Five neutrons in the 0h11/2 shell with a schematic force: bounds on the lowest I = 3/2 level

Five neutrons occupy one j = 11/2 orbit, a finite basis of 12 states. In MeV,
H = −3 n₀ − 3 n₂ + 3 n₄ − n₈ + 3 n₁₀,
where n_J counts the pairs of angular momentum J = 0, 2, …, 10. Bound E, the lowest of the two levels with total spin I = 3/2.

Bounds are rounded outwards (lower ones down, upper ones up), and the certificate's collected terms down. Gaps and percentages come from the printed numbers.

⟨H⟩ depends only on the mean n_J ≥ 0, so minimizing it under any conditions that every state obeys bounds E from below. There are 5·4/2 = 10 pairs, so E ≥ 10·(−3) = −30. Written as a sum over pairs, I² fixes X = 6 n₂ + 20 n₄ + 42 n₆ + 72 n₈ + 110 n₁₀ at I(I + 1) + 5·3·j(j + 1) = 15/4 + 2145/4 = 540. These sum rules give −15.46, at n₂ = 30/11 and n₈ = 80/11.

The square of the rank-k multipole operator (k = 2, …, 11) can't be negative. Recoupled into pairs, it is G_k = 5 + 2 Σ R_k(J) n_J ≥ 0, with R_k(J) = −12{11/2 11/2 J; 11/2 11/2 k} (a 6j symbol). With v particles unpaired (the seniority), the quasi-spin Casimir gives n₀ = (5 − v)(9 − v)/24. The levels divide into 1 with v = 3 and 1 with v = 5, so n₀ ≤ 1/2.

Of these 11 inequalities the minimum violates two. Each step imposes the violated one that raises the bound most. Bounds come from the unrounded minima.
1. G₈ = 5 + (4862 n₀ − 2482 n₂ + 1921 n₄ − 1335 n₆ − 1173 n₈ − 77 n₁₀)/2431 is −1.29 there. Imposing G₈ ≥ 0 gives E ≥ −15.38, at n₀ ≈ 0.421, n₂ ≈ 2.27 and n₈ ≈ 7.31. In its place, G₆ (which was −0.41) would give −15.43.
Now all 11 hold. For a certificate, subtract the conditions with rounded multipliers, collect terms, and give all 10 pairs the lowest coefficient:
H ≥ H − 0.0592 G₈ − 0.0298 (X − 540)
≥ 15.7960 − 3.1184 n₀ − 3.1184 n₂ + 2.3572 n₄ − 1.2191 n₆ − 3.1171 n₈ − 0.2762 n₁₀
≥ 15.7960 − 10·3.1184 ≥ −15.39. The unrounded certificate, which isn't printed, proves the stronger −15.38.
Leaving out one group at a time, the linear program falls to −15.46 without the even-rank G_k, and can spare seniority or the odd-rank G_k.

Trial states in this sector bound E from above. The one of seniority 3, with n_J ≈ 0.50, 0.60, 1.23, 3.68, 2.14, 1.85, gives E ≤ 3.79. One of greatest G₂, with n_J ≈ 0.08, 1.35, 2.13, 2.43, 1.44, 2.58, gives E ≤ 8.42. The best I = 3/2 vector in 48 determinants (20 ms), with n_J ≈ 0.29, 1.22, 0.82, 3.21, 2.86, 1.59, gives E ≤ −0.15. The best vector's excess of 15.24 MeV over −15.39 comes from the certificate's terms (multiplier times value in the unrounded state), led by 1.8993·3.21 for n₆ (40%), 2.8422·1.59 for n₁₀ (30%) and 5.4756·0.820 for n₄ (29%).

For O of the form a†a†a† (T1) or a†a†a (T2), the three-body terms of O†O + OO† ≥ 0 cancel, which leaves 28 matrix conditions on the n_J, of size ≤ 6. Step 1 violates 19, above all T2 at rank 9/2. That one implies 164 n₀ − 42 n₂ + 119 n₄ + 112 n₆ − 35 n₈ − 5 n₁₀ ≥ 0, where step 1 has −282, and this cut alone gives −11.99. With all 28, a minimum (uncertified) has n_J ≈ 0.50, 1.37, 0.38, 1.47, 6.01, 0.27.
conditions | E ≥ | gap | time
sum rules | −15.46 | 181% | <1 ms
linear program | −15.38 | 180% | <1 ms
+ T1 | −11.89 | 138% | 10 ms
+ T2 | −9.69 | 113% | 40 ms
Gaps to the upper bound are shares of the 8.48 MeV of binding below 8.33, the mean energy of all states. So −9.69 ≤ E ≤ −0.15 MeV, with the lower bound from the T2 row, whose own certificate isn't printed.

Nearby spins have these numbers of levels, two lower bounds and upper bound.
I | levels | linear program | + T1, T2 | E ≤
1/2 | 1 | −11.04 | −0.71 | 5.48
3/2 | 2 | −15.38 | −9.69 | −0.15
5/2 | 3 | −15.23 | −9.48 | −4.29
7/2 | 4 | −15.03 | −9.14 | 2.91
9/2 | 4 | −14.76 | −8.65 | −2.13
11/2 | 5 | −14.19 | −8.84 | −5.40
13/2 | 4 | −13.44 | −7.18 | −0.25
15/2 | 5 | −12.58 | −6.22 | 4.02
The ground state lies at or below −5.40. Run on all 17 possible spins, listed or not, the linear program leaves I ≤ 23/2 for it, the least bound among the rest being −4.84 at I = 25/2. Adding T1 and T2 leaves 3/2 ≤ I ≤ 15/2, the least bound among the rest being −5.11 at I = 17/2.